Ground-state bootstrap of a ring of quartic oscillators with one diagonal

On the whole of ℝ⁴, with ħ = 1, H = 0.5p_x² + 0.5p_y² + 0.25p_z² + 0.5p_w² + V and
  V = 0.5(x² + y² + z² + w²) + (x⁴ + y⁴ + z⁴ + w⁴) + 0.1[(x − w)⁴ + (x − y)⁴ + (x − z)⁴ + (y − z)⁴ + (z − w)⁴].
Bound the ground energy E₀ on both sides.

Bounds, including derived ones, are rounded outwards (lower ones down, upper ones up). Widths and growth factors come from the printed numbers, and keep two significant digits.

Expanded, V = 1.3x⁴ − 0.4x³y − 0.4x³z − 0.4x³w + 0.6x²y² + 0.6x²z² + 0.6x²w² − 0.4xy³ − 0.4xz³ − 0.4xw³ + 1.2y⁴ − 0.4y³z + 0.6y²z² − 0.4yz³ + 1.3z⁴ − 0.4z³w + 0.6z²w² − 0.4zw³ + 1.2w⁴ + 0.5x² + 0.5y² + 0.5z² + 0.5w². The ground state is invariant under (x, y, z, w) → (−x, −y, −z, −w) and (y, w) → (w, y). The partial derivatives of V are
  V_x = 5.2x³ − 1.2x²y − 1.2x²z − 1.2x²w + 1.2xy² + 1.2xz² + 1.2xw² − 0.4y³ − 0.4z³ − 0.4w³ + x
  V_y = −0.4x³ + 1.2x²y − 1.2xy² + 4.8y³ − 1.2y²z + 1.2yz² − 0.4z³ + y
  V_z = −0.4x³ + 1.2x²z − 1.2xz² − 0.4y³ + 1.2y²z − 1.2yz² + 5.2z³ − 1.2z²w + 1.2zw² − 0.4w³ + z
  V_w = −0.4x³ + 1.2x²w − 1.2xw² − 0.4z³ + 1.2z²w − 1.2zw² + 4.8w³ + w
Stationarity, ⟨[H, O]⟩ = 0, gives
  O = xp_x: ⟨p_x²⟩ = 5.2⟨x⁴⟩ − 1.2⟨x³y⟩ − 1.2⟨x³z⟩ − 1.2⟨x³w⟩ + 1.2⟨x²y²⟩ + 1.2⟨x²z²⟩ + 1.2⟨x²w²⟩ − 0.4⟨xy³⟩ − 0.4⟨xz³⟩ − 0.4⟨xw³⟩ + ⟨x²⟩
  O = yp_y: ⟨p_y²⟩ = −0.4⟨x³y⟩ + 1.2⟨x²y²⟩ − 1.2⟨xy³⟩ + 4.8⟨y⁴⟩ − 1.2⟨y³z⟩ + 1.2⟨y²z²⟩ − 0.4⟨yz³⟩ + ⟨y²⟩
  O = zp_z: ⟨p_z²⟩ = −0.8⟨x³z⟩ + 2.4⟨x²z²⟩ − 2.4⟨xz³⟩ − 0.8⟨y³z⟩ + 2.4⟨y²z²⟩ − 2.4⟨yz³⟩ + 10.4⟨z⁴⟩ − 2.4⟨z³w⟩ + 2.4⟨z²w²⟩ − 0.8⟨zw³⟩ + 2⟨z²⟩
  O = xp_y − yp_x: −0.4⟨x⁴⟩ − 4⟨x³y⟩ + 1.2⟨x²yz⟩ + 1.2⟨x²yw⟩ + 3.6⟨xy³⟩ − 1.2⟨xy²z⟩ − 1.2⟨xyw²⟩ − 0.4⟨xz³⟩ + 0.4⟨y⁴⟩ + 0.4⟨yz³⟩ + 0.4⟨yw³⟩ = 0
  O = 0.5xp_z − zp_x: −0.2⟨x⁴⟩ − 4.6⟨x³z⟩ + 1.2⟨x²yz⟩ + 0.6⟨x²z²⟩ + 1.2⟨x²zw⟩ − 0.2⟨xy³⟩ − 0.6⟨xy²z⟩ − 0.6⟨xyz²⟩ + 1.4⟨xz³⟩ − 0.6⟨xz²w⟩ − 0.6⟨xzw²⟩ − 0.2⟨xw³⟩ + 0.4⟨y³z⟩ + 0.4⟨z⁴⟩ + 0.4⟨zw³⟩ − 0.5⟨xz⟩ = 0
  O = xp_w − wp_x: −0.4⟨x⁴⟩ − 4⟨x³w⟩ + 1.2⟨x²yw⟩ + 1.2⟨x²zw⟩ − 1.2⟨xy²w⟩ − 0.4⟨xz³⟩ − 1.2⟨xzw²⟩ + 3.6⟨xw³⟩ + 0.4⟨y³w⟩ + 0.4⟨z³w⟩ + 0.4⟨w⁴⟩ = 0
So E₀ = ⟨ε⟩, with ε = 3.9x⁴ − 1.2x³y − 1.2x³z − 1.2x³w + 1.8x²y² + 1.8x²z² + 1.8x²w² − 1.2xy³ − 1.2xz³ − 1.2xw³ + 3.6y⁴ − 1.2y³z + 1.8y²z² − 1.2yz³ + 3.9z⁴ − 1.2z³w + 1.8z²w² − 1.2zw³ + 3.6w⁴ + x² + y² + z² + w².

Every state has ⟨O†O⟩ ≥ 0, and the ground state also has ⟨O†[H, O]⟩ ≥ 0, as O cannot lower its energy. For O = ∂_x + W, with a polynomial W, these are ⟨P⟩ ≥ 0 and ⟨N⟩ ≥ 0, where
  P = xV_x + W² − W_x, N = ½V_xx − 2WV_x + 0.5W_x² + 0.5W_y² + 0.25W_z² + 0.5W_w², and likewise in the other variables, with their own ⟨p²⟩ from above as the first term of P.

From below:
  O = ∂_x + 1.8x − 0.1y − 0.1z − 0.1w: P₁ = 5.2x⁴ − 1.2x³y − 1.2x³z − 1.2x³w + 1.2x²y² + 1.2x²z² + 1.2x²w² − 0.4xy³ − 0.4xz³ − 0.4xw³ + 4.24x² − 0.36xy − 0.36xz − 0.36xw + 0.01y² + 0.02yz + 0.02yw + 0.01z² + 0.02zw + 0.01w² − 1.8
  O = ∂_y − 0.1x + 1.7y − 0.1z: P₂ = −0.4x³y + 1.2x²y² − 1.2xy³ + 4.8y⁴ − 1.2y³z + 1.2y²z² − 0.4yz³ + 0.01x² − 0.34xy + 0.02xz + 3.89y² − 0.34yz + 0.01z² − 1.7
  O = ∂_z − 0.1x − 0.1y + 2.4z − 0.1w: P₃ = −0.8x³z + 2.4x²z² − 2.4xz³ − 0.8y³z + 2.4y²z² − 2.4yz³ + 10.4z⁴ − 2.4z³w + 2.4z²w² − 0.8zw³ + 0.01x² + 0.02xy − 0.48xz + 0.02xw + 0.01y² − 0.48yz + 0.02yw + 7.76z² − 0.48zw + 0.01w² − 2.4
  O = ∂_w − 0.1x − 0.1z + 1.7w: P₄ = −0.4x³w + 1.2x²w² − 1.2xw³ − 0.4z³w + 1.2z²w² − 1.2zw³ + 4.8w⁴ + 0.01x² + 0.02xz − 0.34xw + 0.01z² − 0.34zw + 3.89w² − 1.7
  ε − 0.5P₁ − 0.5P₂ − 0.25P₃ − 0.5P₄ = 1.3x⁴ − 0.4x³y − 0.4x³z − 0.4x³w + 0.6x²y² + 0.6x²z² + 0.6x²w² − 0.4xy³ − 0.4xz³ − 0.4xw³ + 1.2y⁴ − 0.4y³z + 0.6y²z² − 0.4yz³ + 1.3z⁴ − 0.4z³w + 0.6z²w² − 0.4zw³ + 1.2w⁴ − 1.1325x² + 0.345xy + 0.28xz + 0.345xw − 0.9525y² + 0.28yz − 0.015yw − 0.955z² + 0.28zw − 0.9525w² + 3.2
This is 2.58 plus a sum of squares, whose exact Gram matrix has size 11.
Hence E₀ ≥ 2.58.

From above:
  O = ∂_x + 2.8x − 0.1z: N₅ = −29.12x⁴ + 6.72x³y + 7.76x³z + 6.72x³w − 6.72x²y² − 0.24x²yz − 6.96x²z² − 0.24x²zw − 6.72x²w² + 2.24xy³ + 0.24xy²z + 2.48xz³ + 0.24xzw² + 2.24xw³ − 0.08y³z − 0.08z⁴ − 0.08zw³ + 2.2x² − 1.2xy − xz − 1.2xw + 0.6y² + 0.6z² + 0.6w² + 4.4225
  O = ∂_y + 2.7y − 0.1z: N₆ = 2.16x³y − 0.08x³z − 6.48x²y² + 0.24x²yz + 6.48xy³ − 0.24xy²z − 25.92y⁴ + 7.44y³z − 6.72y²z² + 2.4yz³ − 0.08z⁴ + 0.6x² − 1.2xy + 1.8y² − yz + 0.6z² + 4.1475
  O = ∂_z − 0.1x − 0.1y + 3.5z − 0.1w: N₇ = −0.08x⁴ − 0.08x³y + 3.04x³z − 0.08x³w + 0.24x²yz − 8.64x²z² + 0.24x²zw − 0.08xy³ + 0.24xy²z − 0.48xyz² + 9.44xz³ − 0.48xz²w + 0.24xzw² − 0.08xw³ − 0.08y⁴ + 3.04y³z − 0.08y³w − 8.64y²z² + 0.24y²zw + 9.44yz³ − 0.48yz²w + 0.24yzw² − 0.08yw³ − 36.4z⁴ + 9.44z³w − 8.64z²w² + 3.04zw³ − 0.08w⁴ + 0.6x² − xz + 0.6y² − yz + 0.8z² − zw + 0.6w² + 3.5775
  O = ∂_w − 0.1z + 2.7w: N₈ = −0.08x³z + 2.16x³w + 0.24x²zw − 6.48x²w² − 0.24xzw² + 6.48xw³ − 0.08z⁴ + 2.4z³w − 6.72z²w² + 7.44zw³ − 25.92w⁴ + 0.6x² − 1.2xw + 0.6z² − zw + 1.8w² + 4.1475
  −ε − 0.2N₅ − 0.2N₆ − 0.2N₇ − 0.2N₈ = 1.94x⁴ − 0.56x³y − 0.928x³z − 0.56x³w + 0.84x²y² − 0.048x²yz + 1.32x²z² − 0.048x²zw + 0.84x²w² − 0.528xy³ − 0.048xy²z + 0.096xyz² − 1.184xz³ + 0.096xz²w − 0.048xzw² − 0.528xw³ + 1.6y⁴ − 0.88y³z + 0.016y³w + 1.272y²z² − 0.048y²zw − 1.168yz³ + 0.096yz²w − 0.048yzw² + 0.016yw³ + 3.428z⁴ − 1.168z³w + 1.272z²w² − 0.88zw³ + 1.6w⁴ − 1.8x² + 0.48xy + 0.4xz + 0.48xw − 1.6y² + 0.4yz − 1.52z² + 0.4zw − 1.6w² − 3.259
This is −4.33 plus a sum of squares, whose exact Gram matrix has size 11.
Hence E₀ ≤ 4.33.

Give weight 1 to x, y, z and w and weight 2 to each momentum. Both conditions, for all O up to a total weight, and stationarity, for products of two such O, form a semidefinite program in the moments. Its least and greatest ⟨H⟩ bound E₀, and its duals are checked exactly. The width between the bounds is relative to the zero-point energy, E₀ − min V ≈ 3.22.

constraints | free moments | lower | upper | width | seconds
⟨V⟩ with position moments only | 29 | 0 | none | — | 0.03
weight 2, without ⟨O†[H, O]⟩ ≥ 0 | 26 | 2.68 | none | — | 0.05
weight 2 (19 operators) | 26 | 2.68 | 4.05 | 0.43 | 0.1
weight 3 (55 operators) | 88 | 3.2126 | 3.265 | 0.016 | 0.8
weight 4 (140 operators) | 228 | 3.216161 | 3.21674 | 1.8×10⁻⁴ | 15

Trial states give E₀ ≤ 3.232 (Hartree product) and E₀ ≤ 3.216178 (15 oscillator states a variable). The bootstrap's upper bound passes the first at weight 4.

With constraints left out at weight 3, each bound's distance from the opposite end of the best interval, [3.216161, 3.216178], grows by the factor in brackets:

restriction | lower | upper
momenta appear in no product | 3.205 (×3.1) | 4.02 (×16)
no O above weight 2 mixes variables | 3.176 (×11) | 3.282 (×1.3)
⟨O†O⟩ only without momenta | 1.44 (×500) | 4.04 (×17)
⟨O†[H, O]⟩ ≥ 0 only to weight 2, stationarity kept | 2.68 (×150) | 4.05 (×17)
no O of weight 3 acts on z | 3.10 (×32) | 3.41 (×4.0)

The same constraints bound other means. The further columns are uncertified.

mean of | certified at weight 3 | a loose optimum at weight 2, without ⟨O†[H, O]⟩ ≥ 0 | Hartree product state
x² | [0.2226, 0.2300] | 0.2779 | 0.22
y² | [0.2311, 0.2390] | 0.29 | 0.23
z² | [0.1703, 0.1753] | 0.21 | 0.17
xy | [0.0101, 0.0158] | 0.012 | 0 within 10⁻⁴
zw | [0.0087, 0.0130] | 0.0095 | 0 within 10⁻⁴
yw | [−0.0017, 0.0055] | 0.0025 | 0 within 10⁻⁴
x⁴ | [0.1436, 0.1499] | 0.08149 | 0.14
p_x² | [1.114, 1.137] | 0.90 | 1.13

The loose optimum has ⟨x⁴⟩/⟨x²⟩² = 1.06, while the true ratio is in [2.71, 3.03]. O = 0.11x + 0.1y + z + 0.1w − 0.01x³ has zero mean, ⟨O[H, O]⟩ ≤ 0.2654 and ⟨O²⟩ ≥ 0.1844, so E₁ − E₀ ≤ 1.440 (diagonalization gives 1.404). The variance of z is at least 0.17, so the dipole sum rule makes its polarizability at least 8 × 0.17² ≥ 0.231.